Delsarte–Yudin and Cohn–Woo three-point bounds for 16 axes on ℝP² with the logarithmic repulsion −ln r

N = 16 undirected axes in ℝ³ act as classical particles. Two at an angle θ have the distance r = sin θ. The energy E sums −ln r over all 120 pairs, and E₀ is its minimum.

Bounds are rounded outwards (lower ones down, upper ones up). The percentages that pairs and triples leave or close come from the printed bounds.

With t = cos²θ, a pair has f(t) = −½ ln(1 − t). The zonal polynomials of ℝP² are P₁ = (3t − 1)/2, P₂ = (35t² − 30t + 3)/8, P₃ = (231t³ − 315t² + 105t − 5)/16, P₄ = (6435t⁴ − 12012t³ + 6930t² − 1260t + 35)/128, P₅ = (46189t⁵ − 109395t⁴ + 90090t³ − 30030t² + 3465t − 63)/256, … By the addition theorem, each structure factor S_k = 1 + (1/8) Σ_pairs P_k(t) is a sum of squares. For h = Σ c_k P_k,
E = 128 c₀ − 8 h(1) + Σ_pairs (f − h) + 8 Σ_(k≥1) c_k S_k,
so E₀ ≥ 128 c₀ − 8 h(1) if h ≤ f and c₁, c₂, … ≥ 0.

Where should h touch f? The uniform moments are ⟨t^j⟩ = 1/3, 1/5, 1/7, 1/9, 1/11, … If S₁ to S_m vanished, a particle's 15 partners would have Σ t^j = 16⟨t^j⟩ − 1 = 13/3, 11/5, 9/7, 7/9, 5/11, … up to j = m. Rule m, the Gauss or Radau quadrature for these sums, puts w partners at each root t of a polynomial. As f's derivatives are nonnegative, its Hermite interpolant there is an h ≤ f. Each has c_k ≥ 0, and proves E₀ ≥ 8 Σ w f. The last column is the rule's own 1 + Σ w P_(m+1)(t), which no real configuration can make negative. All entries are calculated from the unrounded t and w.
m | polynomial | t (w) | f(t) | lower bound | S_(m+1)
1 | 45t − 13 | 0.289 (15) | 0.1705 | 20.45 | −4.1
2 | t(65t − 33) | 0 (6.46), 0.508 (8.54) | 0, 0.3543 | 24.194 | −2.4
3 | 175t² − 120t + 9 | 3/35 (9.07), 3/5 (5.93) | 0.04481, 0.4581 | 24.9720 | −0.47
4 | t(189t² − 140t + 15) | 0 (2.28), 0.130 (7.15), 0.611 (5.57) | 0, 0.06959, 0.4718 | 25.0186 | 3.5
At m = 5, 231t³ + 315t² − 315t + 25 has a root outside (0, 1). Rule 4 has S₆ = 1.7, S₇ = −1.7, S₈ = 2.0, S₉ = 0.22, S₁₀ = 2.9. Imposing S_k ≥ 0 up to k = 18 gives 25.02439.

For an explicit h of degree 4, round the nodes to 0, 0.1, 0.1, 0.6, 0.6 (doubled where h is tangent). Calculated unrounded and shown to 6 decimals, f's divided differences are
order 0: 0, 0.05268, 0.05268, 0.458145, 0.458145
order 1: 0.526803, 0.555556, 0.81093, 1.25
order 2: 0.28753, 0.510749, 0.87814
order 3: 0.372033, 0.73478
order 4: 0.60458
h = 0.526803t + 0.28753t(t − 0.1) + 0.372033t(t − 0.1)² + 0.60458t(t − 0.1)²(t − 0.6)
= 0.498142t + 0.291719t² − 0.111631t³ + 0.60458t⁴
= 0.275619 + 0.689908 P₁ + 0.23482 P₂ + 0.070436 P₃ + 0.012026 P₄.
Here f − h = t(t − 0.1)²(t − 0.6)² f⁽⁵⁾(ξ)/120 ≥ 0, h(1) = 1.28281 and E₀ ≥ 25.016.

Could real particles follow rule 4? Call its shells A, B, C. The polynomials ℓ_a = Σ ℓ_ak P_k that are 1 on shell a and 0 on the others are 0.4089 + 0.9778 P₁ + 2.88 P₂, 0.0576 − 2.6284 P₁ − 3.6582 P₂, 0.5335 + 1.6506 P₁ + 0.7782 P₂. Sums of their products would be uniform averages, so a pair in shell c, at t, would carry 16 Σ ℓ_ak ℓ_bk P_k(t)/n_k − ℓ_a(1)δ_bc − ℓ_b(1)δ_ac triangles with the other sides a and b, where n_k = 1, 5, 9 counts harmonics. The table uses the unrounded t and ℓ, and takes each triangle on one of its sides.
ab on c | Gram determinant (best signs) | count
AA on A | 1 | −1.858
AB on A | 0.87 | 3.694
AC on A | 0.389 | −0.56
BB on A | 0.74 | −2.078
BC on A | 0.259 | 5.535
CC on A | −0.222 | 0.598
BB on B | 0.704 | 4.853
BC on B | 0.332 | 1.96
CC on B | 0.089 | 1.852
CC on C | 0.122 | 1.952
The count is negative for AA on A, AC on A and BB on A. The count is positive, although a negative determinant forbids the triangle, for CC on A.

For three distinct particles x, y, z let u = x·y, v = x·z, p = y·z − uv and q = (1 − u²)(1 − v²). The zonal polynomials of the azimuths about x become Q₀ = 1, Q₁ = p, Q₂ = 2p² − q, Q₃ = 4p³ − 3pq, Q₄ = 8p⁴ − 8p²q + q², Q₅ = 16p⁵ − 20p³q + 5pq², … Averaged over triples, for i, j of the parity of k, M_k[i, j] = 14⟨u^i v^j Q_k⟩ + ⟨u^(i+j) (1 − u²)^k⟩ is positive semidefinite, by the same addition theorem, and the Gram determinant requires q ≥ p². A semidefinite program adds this up to total degree D, and interval arithmetic verifies its bound.
D | moments | nearest shells t (w) with w > 0.06, uncertified | lower bound | seconds
16 | 63 | …, 0.05 (2.9), 0.09 (3.6), 0.21 (2.4), 0.6 (4.1), 0.64 (1.4) | 25.02725 | 0.6
20 | 107 | …, 0.05 (4.9), 0.16 (4.1), 0.42 (0.3), 0.58 (2.3), 0.63 (3.1) | 25.03221 | 2.9
24 | 168 | 0.04 (3.8), 0.11 (3.7), 0.2 (1.9), 0.56 (1.9), 0.63 (3.8) | 25.033150 | 140

The best of 1000 numerical descents has, numerically, the point group Ih, 2 kinds of site (10 + 6) and the Delaunay coordinations 5 (×6), 6 (×10). Its pairs lie at t = 0.035 (×30), 1/9 (×30), 1/5 (×15), 5/9 (×15), 0.631 (×30), where f = 0.01791, 0.05889, 0.1116, 0.4055, 0.4991 (at the unrounded t). Its verified energy gives 25.033150 ≤ E₀ ≤ 25.033406. Random positions average 36.82, so the correlation energy (the amount that the upper bound saves) is 11.79. Pairs alone leave 0.076% of the correlation energy. Triples close 31.7% of that at D = 16, 86.7% at D = 20 and 97.2% at D = 24, leaving 0.0022%. About 100% of that remainder is lost in verifying the solver's answer.

At D = 20 the gain over pairs (uncertified) falls to 23% without M₁, 40% without M₂, 33% without M₃, 92% without M₄ and 84% without M₅. It stays above 95% without any one of q ≥ p² and M₀. These tests don't cover the other constraints. At D = 24, no pair's slack can exceed the gap, so interval bounds on it show that a ground state has every r ≥ 0.54.